H₄³⁺ as a T: a lower bound from the local energy of a combination of Slater functions

An electron moves around these fixed nuclei, with positions (x, y, z) in bohr:
  1: charge 1 at (−0.6, 0, 0)
  2: charge 1 at (1.8, 0, 0)
  3: charge 1 at (−0.6, 2.4, 0)
  4: charge 1 at (−0.6, −2.4, 0)
E is the ground-state energy. In atomic units, without the constant repulsion between the nuclei, H = −∇²/2 + V, where V is the sum over the nuclei of −(charge)/(distance from the nucleus). Write Δ for ∇².
A variational calculation with many Gaussians gives E ≈ −1.8011 (computed). The task is to prove a lower bound without a basis set.

Terms that are alike share a coefficient, and are written as sums:
  Σ is over all the nuclei
  Σ_A is over nucleus 1
  Σ_B is over nucleus 2
  Σ_C is over nuclei 3 and 4
  Σ_K is over the pair (1, 2), 2.4 apart
  Σ_L is over the pairs (1, 3) and (1, 4), 2.4 apart
  Σ_M is over the pairs (2, 3) and (2, 4), 3.4 apart
  Σ_T is over the triples (1, 2, 3) and (1, 2, 4)
Inside a sum, a, b and d are the electron's distances from the first, second and third nucleus. So |∇a| = 1 and Δa = 2/a, and c = ∇a·∇b is the cosine of the angle between the directions to the two nuclei. Also r² = x² + y² + z².

For a positive function P, which may have cusps but no kink across a surface, the local energy of φ = P is
  W = Hφ/φ = V − ΔP/(2P).
For any state ψ, integration by parts gives ⟨ψ|H − W|ψ⟩ = ∫|∇ψ − ψ∇φ/φ|²/2 ≥ 0, so E ≥ inf W (Barta's inequality). If P is a linear combination of fixed functions, W ≥ a given bound is one linear constraint on the coefficients for each point, so the best bound comes from linear programs, and needs no integrals. Only a few constraints are active. Adding a multiple of f to P changes W at the rate ((V − W)f − Δf/2)/P. The sum of these rates, weighted by the active constraints' Lagrange multipliers, is the rate at which the best bound starts to change, so it gives the coefficient's sign. The exception is an f that outgrows P far away, as a negative coefficient would then make P negative. Limits are for ε → 0⁺. Where W diverges, the constraint is that its leading coefficient is not negative, and the rates are those of that coefficient. The rates use the printed coefficients. Multipliers and optimized values are only computed. The multipliers add up to 1, apart from those where W diverges, and negligible ones are left out. “Proved” means that P > 0 and W ≥ the bound were verified for all configurations by interval arithmetic on boxes, with 1/r as a coordinate far away, and with each pole bounded through its coefficient. Proved bounds are rounded down, and the gaps and their percentages come from the bounds and E as printed.

Far away, W tends to −k²/2 if P falls off as exp(−kr), so the bound can only approach E if k ≤ √(−2E) ≈ 1.90. Start with equal orbitals on all the nuclei, P = Σ(exp(−1.6a)). At a nucleus, W has a pole with coefficient 1.6/P minus the charge. For one nucleus of each kind:
  nucleus 1: P ≈ 1.064, coefficient 0.504
  nucleus 2: P ≈ 1.030, coefficient 0.553
  nucleus 3: P ≈ 1.026, coefficient 0.559
No pole is negative, and E ≥ −2.43 is proved, which leaves a gap of 0.63 to the computed E. W is lowest at (0.5, 0.7, 0), 1.3 from nucleus 1, which is constraint (1).

Each new term comes from a scan of simple ones, with exponents and constants sized from the variational calculation. Every candidate in turn is added, with all the coefficients roughly optimized, and is set aside if that fails or makes them very large. One of the rest is picked by how close its bound comes to the computed E, with a penalty for a long formula. The other candidates shown are sampled afterwards, favouring those that gain, but leaving out any that beat it or nearly tie. Pairs of the candidates shown are tried too, though some may be skipped. A pair is kept only if it looks clearly better than those tried that include the term picked and have no tiny coefficient. The search also tries dropping a term that it added earlier. These tries are reported only when they are adopted.

Round 1. About 120 candidates are tried for a term βf, including these:
  f = Σ_K((b² − a²) exp(−3b)), Δf = Σ_K((6a²/b − 18b − 9a² + 12ac + 9b²) exp(−3b)).
  f = Σ_M(ab exp(−1.5a − 1.5b)), Δf = Σ_M((2a/b + 2b/a − 6a − 6b + 2c + 4.5ab − 3ac − 3bc + 4.5abc) exp(−1.5a − 1.5b)).
  f = Σ_A(exp(−1.6a)), Δf = Σ_A((2.56 − 3.2/a) exp(−1.6a)).
  f = Σ_M((a − b) exp(−1.6a)), Δf = Σ_M((2/a − 2/b − 6.4 + 3.2b/a + 2.56a − 2.56b + 3.2c) exp(−1.6a)).
  f = Σ_T((a + b + d) exp(−0.54a − 0.54b − 0.54d)).
  f = Σ_B(exp(−1.6a)), Δf = Σ_B((2.56 − 3.2/a) exp(−1.6a)).
  f = Σ_L(ab exp(−0.8a − 0.8b)), Δf = Σ_L((2a/b + 2b/a − 1.6a(2 + c) − 1.6b(2 + c) + 2c + 1.28ab(1 + c)) exp(−0.8a − 0.8b)). It outgrows P far away, so β ≥ 0.
With all the coefficients optimized again:
  f | rate at (1) | best β | bound
  Σ_K((b² − a²) exp(−3b)) | 0.53 | 0.049 | −2.41
  Σ_M(ab exp(−1.5a − 1.5b)) | 0.090 | 12 | −2.21
  Σ_A(exp(−1.6a)) | 0.062 | 0.59 | −2.41
  Σ_M((a − b) exp(−1.6a)) | 1.4 | 0.094 | −2.34
  Σ_T((a + b + d) exp(−0.54a − 0.54b − 0.54d)) | 1.7 | 0.64 | −2.10
  Σ_B(exp(−1.6a)) | −0.0044 | no gain (meaning under about 1% of what is left to gain)
  Σ_L(ab exp(−0.8a − 0.8b)) | 0.74 | 0.52 | −2.28
Keep Σ_T((a + b + d) exp(−0.54a − 0.54b − 0.54d)), so that P = Σ(exp(−1.6a)) + β Σ_T((a + b + d) exp(−0.54a − 0.54b − 0.54d)).
With β = 0.6, E ≥ −2.11 is proved, which leaves a gap of 0.31.
At the optimum, the active constraint is:
  (1) (0.06, 0, 0), 0.66 from nucleus 1: multiplier 1

Round 2. About 120 candidates are tried for a term γf, including these:
  f = z² exp(−3√(5 + r²)), Δf = (2 + 9r²z²/(5 + r²) + 3r²z²/((5 + r²)√(5 + r²)) − 21z²/√(5 + r²)) exp(−3√(5 + r²)).
  f = Σ_M(ab exp(−0.8a − 0.8b)), Δf = Σ_M((2a/b + 2b/a − 1.6a(2 + c) − 1.6b(2 + c) + 2c + 1.28ab(1 + c)) exp(−0.8a − 0.8b)). It outgrows P far away, so γ ≥ 0.
  f = Σ_M((b − a) exp(−1.6b)), Δf = Σ_M((−2/a + 2/b − 6.4 + 3.2a/b − 2.56a + 2.56b + 3.2c) exp(−1.6b)).
  f = Σ_K(exp(−1.28a − 0.32b)), Δf = Σ_K((−2.56/a − 0.64/b + 0.1024(17 + 8c)) exp(−1.28a − 0.32b)).
With all the coefficients optimized again:
  f | rate at (1) | best γ | bound
  z² exp(−3√(5 + r²)) | −0.0014 | −55 | −2.030
  Σ_M(ab exp(−0.8a − 0.8b)) | −0.12 | no gain
  Σ_M((b − a) exp(−1.6b)) | 0.048 | 0.15 | −2.092
  Σ_K(exp(−1.28a − 0.32b)) | 0.25 | 1.5 | −2.016
Keep Σ_K(exp(−1.28a − 0.32b)), so that P = Σ(exp(−1.6a)) + β Σ_T((a + b + d) exp(−0.54a − 0.54b − 0.54d)) + γ Σ_K(exp(−1.28a − 0.32b)).
With γ = 1.5 and β = 1.3, E ≥ −2.02 is proved, which leaves a gap of 0.22.
At the optimum, the active constraints are:
  (1) (−0.6, 1.5, 0), 0.90 from nucleus 3: multiplier 0.66
  (2) (−0.7, 0.5, 0), 0.51 from nucleus 1: multiplier 0.34

Round 3. About 120 candidates are tried for a term δf, including these:
  f = Σ_L(exp(−0.8a − 0.8b)/(a + b)), Δf = Σ_L((−1.6/(a(a + b)) − 1.6/(b(a + b)) + 1.28(1 + c)/(a + b) − 2/(a(a + b)²) − 2/(b(a + b)²) + 3.2(1 + c)/(a + b)² + 4(1 + c)/(a + b)³) exp(−0.8a − 0.8b)).
  f = Σ_M(exp(−1.5a − 1.5b)), Δf = Σ_M((−3/a − 3/b + 4.5 + 4.5c) exp(−1.5a − 1.5b)).
  f = Σ_M((a + b)² exp(−0.8a − 0.8b)), Δf = Σ_M((4(a + b)/a − 1.6(a + b)²/a + 4(a + b)/b − 1.6(a + b)²/b + 4(1 + c) − 6.4(1 + c)(a + b) + 1.28(1 + c)(a + b)²) exp(−0.8a − 0.8b)). It outgrows P far away, so δ ≥ 0.
  f = Σ_K((a² − b²) exp(−4a)), Δf = Σ_K((−24a + 8b²/a + 16a² − 16b² + 16bc) exp(−4a)).
  f = Σ_L(exp(−1.5a − 1.5b)), Δf = Σ_L((−3/a − 3/b + 4.5 + 4.5c) exp(−1.5a − 1.5b)).
With all the coefficients optimized again:
  f | rates at (1), (2) | weighted sum | best δ | bound
  Σ_L(exp(−0.8a − 0.8b)/(a + b)) | 0.11, 0.051 | 0.090 | 0.88 | −1.955
  Σ_M(exp(−1.5a − 1.5b)) | 0.0028, −0.0019 | 0.0012 | 9.4 | −2.011
  Σ_M((a + b)² exp(−0.8a − 0.8b)) | −0.047, −0.56 | −0.22 | no gain
  Σ_K((a² − b²) exp(−4a)) | 0.085, 0.38 | 0.19 | no gain
  Σ_L(exp(−1.5a − 1.5b)) | 0.064, 0.033 | 0.053 | 1.6 | −1.950
Keep Σ_L(exp(−1.5a − 1.5b)), so that P = Σ(exp(−1.6a)) + β Σ_T((a + b + d) exp(−0.54a − 0.54b − 0.54d)) + γ Σ_K(exp(−1.28a − 0.32b)) + δ Σ_L(exp(−1.5a − 1.5b)).
With δ = 2, γ = 1.2 and β = 1, E ≥ −1.954 is proved, which leaves a gap of 0.15.
At the optimum, the active constraints are:
  (1) (1.15, 0, 0), 0.65 from nucleus 2: multiplier 0.85
  (2) (−0.2, 0.8, 0), 0.89 from nucleus 1: multiplier 0.15

Round 4. So far k = 1.6. Try other values in P = Σ(exp(−ka)) + β Σ_T((a + b + d) exp(−ka/3 − kb/3 − kd/3)) + γ Σ_K(exp(−0.8ka − 0.2kb)) + δ Σ_L(exp(−1.5a − 1.5b)), with k/3 rounded up to two digits, optimizing the coefficients for each:
  k = 1.3: −2.029
  k = 1.5: −1.991
  k = 1.6: −1.950
  k = 1.7: −1.960
  k = 1.8: −1.982
So k stays at 1.6.

Round 5. About 120 candidates are tried for a term ηf, including these:
  f = Σ_B(a³ exp(−1.6a)), Δf = Σ_B((12a − 12.8a² + 2.56a³) exp(−1.6a)). It outgrows P far away, so η ≥ 0.
  f = z² exp(−3√(5 + r²)).
  f = Σ_L(exp(−1.6a − 0.8b)), Δf = Σ_L((−3.2/a − 1.6/b + 3.2 + 2.56c) exp(−1.6a − 0.8b)).
  f = Σ_M(exp(−1.6a)/(1 + b)), Δf = Σ_M((−3.2/(a(1 + b)) + 2.56/(1 + b) − 2/(b(1 + b)²) + 3.2c/(1 + b)² + 2/(1 + b)³) exp(−1.6a)).
  f = Σ_M(exp(−1.6a)/(3 + b)), Δf = Σ_M((−3.2/(a(3 + b)) + 2.56/(3 + b) − 2/(b(3 + b)²) + 3.2c/(3 + b)² + 2/(3 + b)³) exp(−1.6a)).
  f = Σ_M((b − a) exp(−1.6b)).
With all the coefficients optimized again:
  f | rates at (1), (2) | weighted sum | best η | bound
  Σ_B(a³ exp(−1.6a)) | −0.56, −0.043 | −0.48 | no gain
  z² exp(−3√(5 + r²)) | −0.00047, −0.00067 | −0.0005 | −50 | −1.928
  Σ_L(exp(−1.6a − 0.8b)) | −0.020, 0.039 | −0.011 | −0.39 | −1.947
  Σ_M(exp(−1.6a)/(1 + b)) | 0.096, −0.014 | 0.080 | 0.13 | −1.943
  Σ_M(exp(−1.6a)/(3 + b)) | 0.056, −0.0097 | 0.046 | 0.22 | −1.943
  Σ_M((b − a) exp(−1.6b)) | 0.0015, 0.17 | 0.027 | 0.13 | −1.947
Keep z² exp(−3√(5 + r²)), so that P = Σ(exp(−1.6a)) + β Σ_T((a + b + d) exp(−0.54a − 0.54b − 0.54d)) + γ Σ_K(exp(−1.28a − 0.32b)) + δ Σ_L(exp(−1.5a − 1.5b)) + ηz² exp(−3√(5 + r²)).
With η = −50, δ = 1.6, γ = 1.4 and β = 1, E ≥ −1.931 is proved, which leaves a gap of 0.13.

So far, P = Σ(exp(−1.6a)) + Σ_T((a + b + d) exp(−0.54a − 0.54b − 0.54d)) + 1.4 Σ_K(exp(−1.28a − 0.32b)) + 1.6 Σ_L(exp(−1.5a − 1.5b)) − 50z² exp(−3√(5 + r²))
gives E ≥ −1.931. The gap is 7.2% of the binding energy, −E.

The search went further. Those steps are left out, as each gained little or was not proved, but they did lead to a better bound. The best one proved is E ≥ −1.919, which leaves a gap of 0.12, and comes from
  P = Σ(exp(−1.6a)) + 0.9 Σ_T((a + b + d) exp(−0.54a − 0.54b − 0.54d)) + 1.1 Σ_K(exp(−1.28a − 0.32b)) + 2 Σ_L(exp(−1.5a − 1.5b)) − 40z² exp(−3√(5 + r²)) − 0.5 Σ_C(exp(−1.6a)).